A two-dimensional exciton in a cavity of radius 3: a lower bound from the local energy, built term by term

Particles 1 and 2 move in the xy plane with masses 1 and 5 and charges −1 and 1, around a fixed centre. The distances of 1 and 2 from the centre are a and b, and from each other u. Throughout, ∇² stands for Σ∇ᵢ²/mᵢ and ∇f·∇g for Σ∇ᵢf·∇ᵢg/mᵢ, summed over the moving particles. A hard wall confines them to a ≤ 3 and b ≤ 3. E is the ground-state energy. In units with ħ = 1, in which the Coulomb energy of unit charges at unit distance is 1,
  H = −∇²/2 + V, with V = −1/u.
A large variational calculation gives E ≈ −1.5750 (computed). The task is to prove a lower bound without a basis set.

The configurations are |a − b| ≤ u ≤ a + b, with a ≤ 3 and b ≤ 3. The cosines of the triangle's angles at 1, 2 and the centre are c₁ = (a² + u² − b²)/(2au), c₂ = (b² + u² − a²)/(2bu) and c = (a² + b² − u²)/(2ab). The lowest state is unique and has no nodes, so it is a function of a, b and u. With Δ = ∇²,
  |∇a|² = 1, |∇b|² = 1/5, |∇u|² = 6/5, ∇a·∇b = 0, ∇a·∇u = c₁, ∇b·∇u = c₂/5, Δa = 1/a, Δb = 1/(5b), Δu = 6/(5u).

The local energy of φ = exp(−S) is
  W = Hφ/φ = V + ΔS/2 − |∇S|²/2.
For any state ψ of this form, integration by parts gives ⟨ψ|H − W|ψ⟩ = ∫|∇ψ − ψ∇φ/φ|²/2 ≥ 0, so E ≥ inf W (Barta's inequality). Here S must be finite inside the region. It may have cusps, but no kink across a surface, which would add a delta function to W. W is concave in the coefficients of S, so optimizing them is a convex problem with one constraint for each configuration, and only a few constraints are active. Adding a multiple of f to S changes W at the rate Δf/2 − ∇S·∇f. It can raise the best bound by at most its coefficient times the sum of these rates, weighted by the active constraints' Lagrange multipliers. Limits are for ε → 0⁺. Where W diverges, the constraint is that its leading coefficient is not negative, and the rates are those of that coefficient. The rates use the printed coefficients. Multipliers and optimized values are only computed. The multipliers add up to 1, apart from those where W diverges, and negligible ones are left out. “Proved” means that W ≥ the bound, with its denominators cleared, was verified rigorously for all configurations by Bernstein subdivision. Proved bounds are rounded down, and the gaps and their percentages come from the bounds and E as printed.

Start with S = αu + β ln(9 − a²) + γ ln(9 − b²), for which
  W = (3α − 5)/(5u) − 3α²/5 − 2β/(9 − a²) + 2αβac₁/(9 − a²) − 2(β² + β)a²/(9 − a²)² − 2γ/(5(9 − b²)) + 2αγbc₂/(5(9 − b²)) − 2(γ² + γ)b²/(5(9 − b²)²).
With γ = 0, β = 0 and α = 1.667, E ≥ −1.668 is proved, which leaves a gap of 0.093 to the computed E.
At the optimum, the active constraints are:
  (1) a = 1, b = 1, u = 1 (60° apart as seen from the centre): multiplier 0.65
  (2) a = 1, b = 1, u = 2 (in line on opposite sides of the centre): multiplier 0.35
  (3) a = 1, b = 1, u = ε (particles 1 and 2 together): εW → 3α/5 − 1, multiplier 2.5
Constraint (1) lies on a = b, where
  W = −3α²(4b² − u²)/(20b²) + (3α − 5)/(5u) − 2(5β + γ)/(5(9 − b²)) − 2(5β + γ)b²/(5(9 − b²)²) − (0.5αu/b − 2βb/(9 − b²))²/2 − (0.5αu/b − 2γb/(9 − b²))²/10.

Each new term comes from a scan of simple ones, with constants sized from the variational wave function. Every candidate in turn is added, with all the coefficients roughly optimized, and one is picked by how much of the gap it closes, with a penalty for a long Δf. The other candidates shown are sampled afterwards, favouring those that gain, but leaving out any that beat it or nearly tie. Pairs of the candidates shown are tried too, though some may be skipped. A pair is kept only if it looks clearly better than those tried that include the term picked and have no tiny coefficient. The search also tries dropping a term that it added earlier, or changing any constant in it. These tries are reported only when they are adopted.

Round 1. About 190 candidates are tried for a term δf, including these:
  f = u³, Δf = 54u/5.
  f = u²/(10 + a + b + u), Δf = 24/(5(10 + a + b + u)) − u²/(a(10 + a + b + u)²) − u²/(5b(10 + a + b + u)²) − 2u(15 + 10c₁ + 2c₂)/(5(10 + a + b + u)²) + 4u²(6 + 5c₁ + c₂)/(5(10 + a + b + u)³). It makes εW → −δ/1440 at a = 1 + ε, b = ε, u = 1, so δ ≤ 0.
  f = ln(2 + (u − a)²), Δf = −2(u − a)/(a(2 + (u − a)²)) + 12(u − a)/(5u(2 + (u − a)²)) + 2(11 − 10c₁)/(5(2 + (u − a)²)) + 4(10c₁ − 11)(u − a)²/(5(2 + (u − a)²)²). It makes εW → −δ/3 at a = ε, b = 1 + ε, u = 1, so δ ≤ 0.
  f = u², Δf = 24/5.
  f = a³, Δf = 9a.
The rates are left out, because not all their weighted sums are reliable.
With all the coefficients optimized again:
  f | best δ | bound
  u³ | −0.0079 | −1.662
  u²/(10 + a + b + u) | −0.16 | −1.665
  ln(2 + (u − a)²) | no gain (meaning under about 1% of what is left to gain)
  u² | −0.014 | −1.655
  a³ | no gain
Keep u², so that S = αu + β ln(9 − a²) + γ ln(9 − b²) + δu².
With δ = −0.01, γ = −0.33, β = −0.08 and α = 1.667, E ≥ −1.659 is proved, which leaves a gap of 0.084.
At the optimum, the active constraints are:
  (1) a = 0.66, b = 0.44, u = 0.22 (in line on the same side of the centre): multiplier 0.7
  (2) a = 0.88, b = 2.53, u = 1.65 (in line on the same side of the centre): multiplier 0.18
  (3) a = 2.2, b = 1.1, u = 1.1 (in line on the same side of the centre): multiplier 0.12
Constraint (1) lies on a = b + ℓ, u = ℓ for some ℓ, where
  W = (3α − 5)/(5ℓ) + 12δ/5 − 2β/((3 + b + ℓ)(3 − b − ℓ)) − 2β(b + ℓ)²/((3 + b + ℓ)²(3 − b − ℓ)²) − 2γ/(5(9 − b²)) − 2γb²/(5(9 − b²)²) − (α + 2δℓ − 2β(b + ℓ)/((3 + b + ℓ)(3 − b − ℓ)))²/2 − (α + 2δℓ + 2γb/(9 − b²))²/10.

Round 2. About 190 candidates are tried for a term ηf, including these:
  f = ab/(10 + a + b + u), Δf = a/(5b(10 + a + b + u)) + b/(a(10 + a + b + u)) − a(3 + 2c₂)/(5(10 + a + b + u)²) − 6ab/(5u(10 + a + b + u)²) − b(3 + 2c₁)/(10 + a + b + u)² + 4ab(6 + 5c₁ + c₂)/(5(10 + a + b + u)³). It makes εW → η/120 at a = 1 + ε, b = ε, u = 1, so η ≥ 0.
  f = ln(5 + b² + u²), Δf = 4(35 + a² + 5b²)/(5(5 + b² + u²)²).
  f = 1/(5 + b + u), Δf = −1/(5b(5 + b + u)²) − 6/(5u(5 + b + u)²) + 2(7 + 2c₂)/(5(5 + b + u)³). It makes εW → −η/360 at a = 1 + ε, b = ε, u = 1, so η ≤ 0.
  f = ln(0.5 + u), Δf = 12/(5u(1 + 2u)²).
  f = au, Δf = 6a/(5u) + u/a + 2c₁. It makes εW → η/2 at a = ε, b = 1 + ε, u = 1, so η ≥ 0.
  f = ln(0.2 − a + b + u), Δf = −1/(a(0.2 − a + b + u)) + 1/(5b(0.2 − a + b + u)) + 6/(5u(0.2 − a + b + u)) − 2(6 − 5c₁ + c₂)/(5(0.2 − a + b + u)²). It makes εW → η/2 at a = 1 + ε, b = ε, u = 1, and εW → −5η/22 at a = ε, b = 1 + ε, u = 1, so η = 0.
  f = ln(0.5 − a + b + u), Δf = −1/(a(0.5 − a + b + u)) + 1/(5b(0.5 − a + b + u)) + 6/(5u(0.5 − a + b + u)) − 2(6 − 5c₁ + c₂)/(5(0.5 − a + b + u)²). It makes εW → η/5 at a = 1 + ε, b = ε, u = 1, and εW → −η/5 at a = ε, b = 1 + ε, u = 1, so η = 0.
With all the coefficients optimized again:
  f | rates at (1), (2), (3) | weighted sum | best η | bound
  ab/(10 + a + b + u) | −0.010, 0.34, −0.031 | 0.050 | 0.063 | −1.653
  ln(5 + b² + u²) | 0.42, −0.51, −0.18 | 0.18 | 0.22 | −1.640
  1/(5 + b + u) | −0.034, 0.028, 0.024 | −0.016 | −0.23 | −1.653
  ln(0.5 + u) | −0.15, −0.92, −1.2 | −0.41 | −0.0054 | −1.654
  au | 1.3, 1.1, −3.9 | 0.64 | no gain
Keep ln(5 + b² + u²), so that S = αu + β ln(9 − a²) + γ ln(9 − b²) + δu² + η ln(5 + b² + u²).
With η = 0.2, δ = −0.056, γ = −0.57, β = −0.17 and α = 1.667, E ≥ −1.643 is proved, which leaves a gap of 0.068.
At the optimum, the active constraints are:
  (1) a = 0.56, b = 1.04, u = 0.48 (in line on the same side of the centre): multiplier 0.53
  (2) a = 2.2, b = 1.4, u = 0.8 (in line on the same side of the centre): multiplier 0.31
  (3) a = 1.62, b = 1.57, u = 0.05 (in line on the same side of the centre): multiplier 0.09
  (4) a = 1.5, b = 2.63, u = 1.13 (in line on the same side of the centre): multiplier 0.07

Round 3. About 190 candidates are tried for a term ζf, including these:
  f = b²u², Δf = 24b²/5 + 4u²/5 + 8buc₂/5.
  f = u³.
  f = b²u, Δf = 6b²/(5u) + 4u/5 + 4bc₂/5.
  f = ab/(5 + a + b)², Δf = a/(5b(5 + a + b)²) + b/(a(5 + a + b)²) − 6a/(5(5 + a + b)³) − 6b/(5 + a + b)³ + 36ab/(5(5 + a + b)⁴). It makes εW → ζ/360 at a = 1 + ε, b = ε, u = 1, so ζ ≥ 0.
  f = (a² − b²)², Δf = 72a²/5 − 24b²/5.
With all the coefficients optimized again:
  f | rates at (1), (2), (3), (4) | weighted sum | best ζ | bound
  b²u² | 0.84, −1.9, 5.4, −18 | −0.92 | −0.0023 | −1.639
  u³ | 1.2, 0.36, 0.25, −2.0 | 0.63 | 0.0032 | −1.639
  b²u | −0.57, −2.2, 24, −13 | 0.27 | no gain
  ab/(5 + a + b)² | 0.041, −0.012, −0.020, 0.029 | 0.018 | 0.13 | −1.638
  (a² − b²)² | −4.3, −20, 11, −73 | −13 | −0.0019 | −1.632
Keep (a² − b²)², so that S = αu + β ln(9 − a²) + γ ln(9 − b²) + δu² + η ln(5 + b² + u²) + ζ(a² − b²)².
With ζ = −0.002, η = 0.1, δ = −0.035, γ = −0.72, β = −0.18 and α = 1.667, E ≥ −1.634 is proved, which leaves a gap of 0.059.
At the optimum, the active constraints are:
  (1) a = 0.46, b = 0.34, u = 0.8 (in line on opposite sides of the centre): multiplier 0.58
  (2) a = 1.56, b = 1.45, u = 0.11 (in line on the same side of the centre): multiplier 0.26
  (3) a = 1.09, b = 1.05, u = 0.47 (25° apart as seen from the centre): multiplier 0.12
  (4) a = 1.76, b = 2.74, u = 0.98 (in line on the same side of the centre): multiplier 0.04

Round 4. Try other constants in the term ln(5 + b² + u²), written as ln(k + b² + u²):
  k = 1: −1.640
  k = 2: −1.637
  k = 10: −1.628
  k = 30: −1.622
Keep k = 30, so that S = αu + β ln(9 − a²) + γ ln(9 − b²) + δu² + η ln(30 + b² + u²) + ζ(a² − b²)².
With ζ = −0.0017, η = 2, δ = −0.087, γ = −0.6, β = −0.22 and α = 1.669, E ≥ −1.625 is proved, which leaves a gap of 0.050.
The search went further, but those steps are left out, as each gained little or was not proved.

In all, S = 1.669u − 0.22 ln(9 − a²) − 0.6 ln(9 − b²) − 0.087u² + 2 ln(30 + b² + u²) − 0.0017(a² − b²)²
gives E ≥ −1.625. The gap is 54% of the first one. Optimized, all the terms give −1.622, and leaving out one that was added earlier would give:
  without u²: −1.665
  without ln(30 + b² + u²): −1.650